16 s and d bosons between the U(5), O(6) and SU(3) limits: the lowest L = 6 level

In the interacting boson model of a nucleus, 16 bosons occupy one s and five d states. With n_d the number of d bosons, d̃_m = (−1)^m d_(−m) and T_k = [d† × d̃] coupled to rank k,
H = 12 n_d − Q·Q, Q = d†s + s†d̃ − 0.2 (√7/2) T₂,
in units of the quadrupole strength. Bound E, the lowest energy with angular momentum L = 6.

After allowing for any numerical error, bounds are rounded outwards (lower ones down, upper ones up), and gaps come from the printed numbers. In the pair matrices, diagonal elements are rounded down, and the others away from zero.

Q = 0.8 Q′ + 0.2 Q″ mixes generators of O(6) and SU(3), so Q·Q = 0.8 Q′·Q′ + 0.2 Q″·Q″ − 0.28 T₂·T₂. In the labels σ of O(6) and τ of O(5), Q′·Q′ = σ(σ + 4) − τ(τ + 3), while Q″·Q″ = C/2 − 3L(L + 1)/8 with the SU(3) Casimir C = λ² + μ² + λμ + 3λ + 3μ, and T₂·T₂ = [4n_d(n_d + 5) − 4τ(τ + 3) + L(L + 1)]/14. So at L = 6, H = f − 0.8 σ(σ + 4) − 0.1 C, with f = 12.4 n_d + 0.08 n_d² + 0.72 τ(τ + 3) + 3.99, and E is at least the sum of the parts' minima. This L allows τ = 3, 4, 5, 6, 7, … with n_d = τ, τ + 2, …, and f is least at n_d = 3, τ = 3. With σ ≤ 16 and C ≤ 32·35 (at λ = 32, μ = 0), E ≥ 54.87 − 256 − 112 ≥ −313.13. The first two parts both conserve τ, and together are tridiagonal in n_d, since σ(σ + 4) = 16·20 − P†P with P = d̃·d̃ − s². At τ = 3 the diagonal is (−76.33, −69.45, −49.13, −15.37, 31.83, 92.47, 166.55) and the off-diagonal −0.8·(√3432, √5720, √6480, √5712, √3800, √1512), with no eigenvalue below −152.46. Next, τ = 4 has none below −140.21, τ = 5 none below −125.59 and τ = 6 none below −108.61, nor do the remaining τ. So E ≥ −152.46 − 112 ≥ −264.46.

H is also a sum over 120 pairs, once one-body terms are shared among 15 partners. On the pair states (s², d²) of spin 0, (sd, d²) of spin 2 and d² of spin 4, the pair Hamiltonian, rounded so that its lowest eigenvalues can only fall, is [−0.6667, −4.4722; −4.4722, 1.3173], [−1.6047, 0.7484; 0.7484, 1.4873] and 1.4173, with lowest eigenvalues ≥ −4.2556, −1.7764 and 1.4173. So E ≥ 120·(−4.2556) ≥ −510.68. Fixing ⟨L·L⟩ = 42 gives −313.99. That optimum is no state, since its unrounded moments give ⟨|d†s − s†d̃|²⟩ ≈ −267 and ⟨T₃·T₃⟩ ≈ −34.

Squares of one-body operators can't be negative, so they can be subtracted from H first, as can any multiple of L·L − 42, which vanishes in this sector. The best choice, rounded, is O₁†·O₁ + 1.53 T₃·T₃ + 0.346 (L·L − 42), with O₁ = −0.21 d†s + 0.3 s†d̃ + 0.05 (√7/2) T₂. The pair matrices become [−0.575, −4.1904; −4.1904, 9.2907], [−1.9199, 0.74; 0.74, 0.6633] and −2.1131, with lowest eigenvalues ≥ −2.1146, −2.1169 and −2.1131. So E ≥ 120·(−2.1169) ≥ −254.03. Unrounded, the bound is −253.85. Reoptimized, it falls to −256.41 without the squares of rank 2 and −261.87 without T₃·T₃, while any other one kind can be left out to these digits.

The lowest L = 6 states of the three symmetry limits, and diagonalization (714 states), give upper bounds. The relaxations' moments are uncertified.
source | bound on E | ⟨n_d⟩ | ⟨n_d²⟩ | ⟨Q·Q⟩
U(5) vibrator | ≤ −110.32 | 3.00 | 9.00 | 146.33
O(6) γ-soft rotor | ≤ −212.77 | 7.59 | 61.48 | 303.84
SU(3) rotor | ≤ −176.43 | 10.55 | 114.82 | 303.02
diagonalization | ≤ −237.52 | 6.89 | 51.10 | 320.17
with squares (30 ms) | ≥ −253.85 | 6.43 | 51.09 | 330.99
pairs and L·L (20 ms) | ≥ −313.99 | 5.82 | 93.13 | 383.83
So −253.85 ≤ E ≤ −237.52, with the lower bound from the unrounded squares, which aren't printed. Relative to the quadrupole energy 320.17, the gaps are 24% for the separate Casimirs, 8.4% for the tridiagonal bound, 24% for pairs with ⟨L·L⟩ fixed and 5.1% with squares. Those last two fix only the mean of L·L, and mixing 7/176 of the true L = 32 level into the L = 0 one meets that at the energy (7/176)·170.08 + (169/176)·(−260.24) ≈ −243.13, which no positivity condition could exclude.

Two lower bounds and the upper bound, for even L up to 8:
L | tridiagonal | with squares | E ≤
0 | −290.64 | −268.27 | −260.24
2 | −285.12 | −266.22 | −256.67
4 | −276.39 | −261.44 | −248.94
6 | −264.46 | −253.85 | −237.52
8 | −249.36 | −243.38 | −222.75
E(2) − E(0) lies between −5.98 and 11.60, so these bounds don't order the two.